The best order of 8 unequal ions in a linear harmonic trap

8 classical particles move on the x axis: 2 of kind A (charge q = 1, trap energy 0.5x²), 5 of kind B (charge q = 3, trap energy 0.5x²) and 1 of kind C (charge q = 4, trap energy 0.5x²). A pair at distance r adds qq′/r. Find the order in the ground state, and enclose its energy E₀.

Bounds, including the cost of other orders, are rounded outwards (lower ones down, upper ones up), and the closest rival's energy down and its slack up. Percentages come from the printed bounds.

Clusters first. Write each trap energy as kx²/2. The k total 8, so Lagrange's identity bounds the trap energy below by Σ_pairs kk′r²/16, and each pair can be minimized alone.
pair | number | energy | best r | minimum
AA | 1 | (1/16)r² + 1/r | 2 | 0.7500
AB | 10 | (1/16)r² + 3/r | 2.884 | 1.5601
AC | 2 | (1/16)r² + 4/r | 3.175 | 1.8899
BB | 10 | (1/16)r² + 9/r | 4.16 | 3.2451
BC | 5 | (1/16)r² + 12/r | 4.579 | 3.9311
So E₀ ≥ 72.23. The sum of a triple's three such pair energies has the minimum (certified as below) AAB 4.134 (×5), AAC 4.794 (×1), BAB 6.535 (×20), BAC 7.524 (×10), BBB 10.862 (×10), BBC 12.239 (×10). Each pair lies in 6 triples, and dividing the total by 6 gives E₀ ≥ 77.06. The 70 clusters of 4, divided by 15, give 82.73. The 56 clusters of 5, divided by 20, give 87.10.

In a fixed order each pair energy is convex in x′ − x, so it lies above its tangent at trial positions, a constant force qq′/r². The particles then decouple. With G the net force on one from the others, minimizing kx²/2 − Gx gives E ≥ E_trial − Σ (kx − G)²/(2k) for that whole order. Take BBBAABBC at −4.62, −2.86, −1.36, −0.36, 0.28, 1.28, 2.8, 4.83. For each later particle, a row gives the distance, the pair energy and the force on that particle.
B₁ | 1.76, 5.11364, 2.9055 | 3.26, 2.76074, 0.8469 | 4.26, 0.70423, 0.1653 | 4.9, 0.61224, 0.1249 | 5.9, 1.52542, 0.2585 | 7.42, 1.21294, 0.1635 | 9.45, 1.26984, 0.1344
B₂ | 1.5, 6, 4 | 2.5, 1.2, 0.48 | 3.14, 0.95541, 0.3043 | 4.14, 2.17391, 0.5251 | 5.66, 1.59011, 0.2809 | 7.69, 1.56047, 0.2029
B₃ | 1, 3, 3 | 1.64, 1.82927, 1.1154 | 2.64, 3.40909, 1.2913 | 4.16, 2.16346, 0.5201 | 6.19, 1.93861, 0.3132
A₄ | 0.64, 1.5625, 2.4414 | 1.64, 1.82927, 1.1154 | 3.16, 0.94937, 0.3004 | 5.19, 0.77071, 0.1485
A₅ | 1, 3, 3 | 2.52, 1.19048, 0.4724 | 4.55, 0.87912, 0.1932
B₆ | 1.52, 5.92105, 3.8954 | 3.55, 3.38028, 0.9522
B₇ | 2.03, 5.91133, 2.912
particle | G | kx | slack
B₁ | −4.599 | −4.62 | 0.00022
B₂ | −2.8877 | −2.86 | 0.00038
B₃ | −1.3931 | −1.36 | 0.00055
A₄ | −0.3604 | −0.36 | 8.0×10⁻⁸
A₅ | 0.3204 | 0.28 | 0.00082
B₆ | 1.3427 | 1.28 | 0.0020
B₇ | 2.7207 | 2.8 | 0.0031
C₈ | 4.8564 | 4.83 | 0.00035
The rows' pair energies sum to 13.19905 + 13.4799 + 12.34043 + 5.11185 + 5.0696 + 9.30133 + 5.91133, and the trap adds 32.19445. The minimum for BBBAABBC is therefore in [96.6005, 96.6080].

trial for BBBAABBC | lower | upper | gap/E₀
equal spacing 1.4 from −4.9, matched to the equilibrium | 56 | 104 | 50%
equilibrium rounded to 0.1 | 96.25 | 96.64 | 0.40%
equilibrium rounded to 0.01 | 96.6005 | 96.6080 | 0.0078%
equilibrium rounded to 0.001 | 96.607378 | 96.607395 | 1.8×10⁻⁵%
Measured from the final upper bound, the cluster bounds leave 25%, 20%, 14% and 9.8%.

The closest rival, BBBABABC, taken at −4.68, −2.93, −1.44, −0.42, 0.55, 1.51, 2.67, 4.73, has the unbalanced forces 0.009, −0.048, 0.002, 0.023, 0.039, −0.026, 0.035, −0.024, so it can't go below its energy less its slack, 97.280 − 0.004 = 97.276. Certifying all 84 orders (up to reflection) at their equilibria, in interval arithmetic, took 0.3 s. The table has the lowest 14 and the highest two.
rank | order | spacings | E, at least
1 | BBBAABBC | 1.76, 1.50, 1.00, 0.64, 1.00, 1.51, 2.04 | 96.607393
2 | BBBABABC | 1.75, 1.49, 1.02, 0.97, 0.96, 1.16, 2.05 | 97.280
3 | BBABABBC | 1.77, 1.16, 0.95, 0.97, 1.02, 1.51, 2.03 | 97.359
4 | BBBBAABC | 1.74, 1.49, 1.38, 0.93, 0.65, 1.15, 2.06 | 97.560
5 | BBAABBBC | 1.78, 1.14, 0.65, 0.93, 1.38, 1.50, 2.02 | 97.71
6 | BBABBABC | 1.76, 1.15, 0.95, 1.34, 0.95, 1.16, 2.05 | 98.18
7 | BBBAABCB | 1.75, 1.50, 1.00, 0.64, 1.00, 1.69, 1.88 | 98.35
8 | BBBABACB | 1.74, 1.49, 1.02, 0.97, 0.97, 1.33, 1.90 | 98.98
9 | BBABABCB | 1.77, 1.16, 0.95, 0.97, 1.02, 1.68, 1.87 | 99.13
10 | BBBAACBB | 1.75, 1.50, 1.01, 0.65, 1.13, 1.64, 1.74 | 99.15
11 | BBBBAACB | 1.73, 1.49, 1.38, 0.94, 0.66, 1.31, 1.91 | 99.22
12 | BBBABBAC | 1.74, 1.49, 1.02, 0.97, 1.37, 0.97, 1.73 | 99.30
13 | BBBBABAC | 1.73, 1.48, 1.38, 0.96, 1.02, 0.97, 1.74 | 99.43
14 | BABBABBC | 1.45, 0.95, 1.36, 0.97, 1.02, 1.50, 2.02 | 99.46
83 | ABBBBCBA | 0.94, 1.40, 1.35, 1.33, 1.51, 1.53, 0.93 | 113.28
84 | ABBBCBBA | 0.94, 1.40, 1.35, 1.47, 1.48, 1.40, 0.93 | 113.81
The first equilibrium's energy is at most 96.607394. So 96.607393 ≤ E₀ ≤ 96.607394, and the ground state is BBBAABBC. Any inequivalent order costs at least 0.67 more, about 0.69% of E₀.